Temple and Schur bounds for Mn₅ as a cubane with a dangling site

Sites 1, 2, 3 are Mn⁴⁺ (s = 3/2); site 4 is Mn²⁺ (s = 5/2); site 5 is Mn³⁺ (s = 2). H = Σ J Sᵢ·Sⱼ over 7 bonds (model values, cm⁻¹):
J = 40 on 1–3, 2–3
J = 36 on 1–2
J = 4 on 1–4, 2–4, 3–4
J = −4 on 4–5
Bound E(S), the lowest energy of total spin S, and find the ground state's spin.

Bounds are rounded outwards (lower ones down, upper ones up), and the squared elements w and the terms of Schur's sum are rounded up. Errors and differences come from the printed numbers.

With S(…) summing spins, H is H₀ = 36 S₁·S₂ + 40 S(1,2)·S₃ + 4 S(1,2,3)·S₄ plus V = −4 S₄·S₅. If S(1,2), S(1,2,3) and S(1,2,3,4) have spins a, b and c, H₀ has Kambe's levels ε = −2 a(a+1) + 18 b(b+1) + 2 c(c+1) − 227.5. Also −4 S₄·S₅ ≥ −4×(5/2)×2 = −20.

By Weyl, a sector's nth level is at least its nth ε − 20; ρ is this bound for n = 2. Its first Kambe state has ⟨H⟩ = η ≥ E, where each bond of V adds J × projection factors × the dot product of the groups it joins. V's squared elements w to other states follow from 6j symbols, and only nonzero ones are listed. Temple gives E ≥ η − Σw/(ρ − η) if η < ρ. The Schur complement gives E ≥ L if L < ρ and Σ w/(ε − 20 − L) ≤ η − L.

S = 4, 43 multiplets: (a, b, c) = (2, 1/2, 2) at ε = −214, (1, 1/2, 2) at −206, (2, 1/2, 3) at −202, (1, 1/2, 3) at −194, …
  η = −214 − 4×(7/6)×4 = −698/3, between −232.6667 and −232.6666, and ρ = −226.
  To (2, 1/2, 3) at −202: w = 4²×25/18 < 22.23
  Temple: E ≥ −232.6667 − 22.23/6.6666 ≥ −236.002, worse than Weyl's −234.
  Schur: L = −234.452 works, as 22.23/12.452 ≤ 1.7853 ≤ 1.7853. Weyl's −234 is better.

S = 5, 32 multiplets: (a, b, c) = (2, 1/2, 3) at ε = −202, (1, 1/2, 3) at −194, (3, 3/2, 3) at −160, (2, 3/2, 3) at −148, …
  η = −202 − 4×(5/6)×6 = −222, and ρ = −214.
  Every w vanishes, so E = η.

S = 3, 49 multiplets: (a, b, c) = (2, 1/2, 2) at ε = −214, (1, 1/2, 2) at −206, (2, 1/2, 3) at −202, (1, 1/2, 3) at −194, …
  η = −214 + 0 = −214, and ρ = −226.
  To (2, 1/2, 3) at −202: w = 4²×3/2 = 24
  Temple fails, as η ≥ ρ.
  Schur: L = −226.001 works, as 24/4.001 ≤ 5.9986 ≤ 12.001. Only L < ρ stops L from rising, although V doesn't couple the first state to the second.

S = 2, 46 multiplets: (a, b, c) = (2, 1/2, 2) at ε = −214, (1, 1/2, 2) at −206, (2, 1/2, 3) at −202, (1, 1/2, 3) at −194, …
  η = −214 − 4×(7/6)×(−3) = −200, and ρ = −226.
  To (2, 1/2, 3) at −202: w = 4²×1 = 16
  Temple fails, as η ≥ ρ.
  Schur: L = −226.001 works, as 16/4.001 ≤ 3.9991 ≤ 26.001. Only L < ρ stops L from rising, although V doesn't couple the first state to the second.

Diagonalization certifies −233.45684 ≤ E(4) ≤ −233.45683. Errors from that upper end, relative to η − E ≈ −232.6666 + 233.45683 = 0.79023, with Schur and Ritz keeping the lowest Kambe states exactly:
  Weyl: ≥ −234 (69%)
  Temple: ≥ −236.002 (322%)
  1 to 2 states: ≥ −234.452 (126%), ≤ −232.6666 (100%)
  3 states: ≥ −233.45684 (<0.01%), ≤ −233.45683 (<0.01%)
Second-order perturbation theory, −232.6666 − 22.23/12 ≈ −234.519, is too low by 134% of η − E.

For other spins Weyl gives E(0) ≥ −234 from (2, 1/2, 2), E(1) ≥ −234 from (2, 1/2, 2), E(6) ≥ −164 from (3, 3/2, 4), and no less for the rest. Schur improves that to E(0) ≥ −226.001 and E(1) ≥ −226.001. So S = 4 is lowest, by between −226.001 + 233.45683 = 7.45583 and −222 + 233.45684 = 11.45684 cm⁻¹.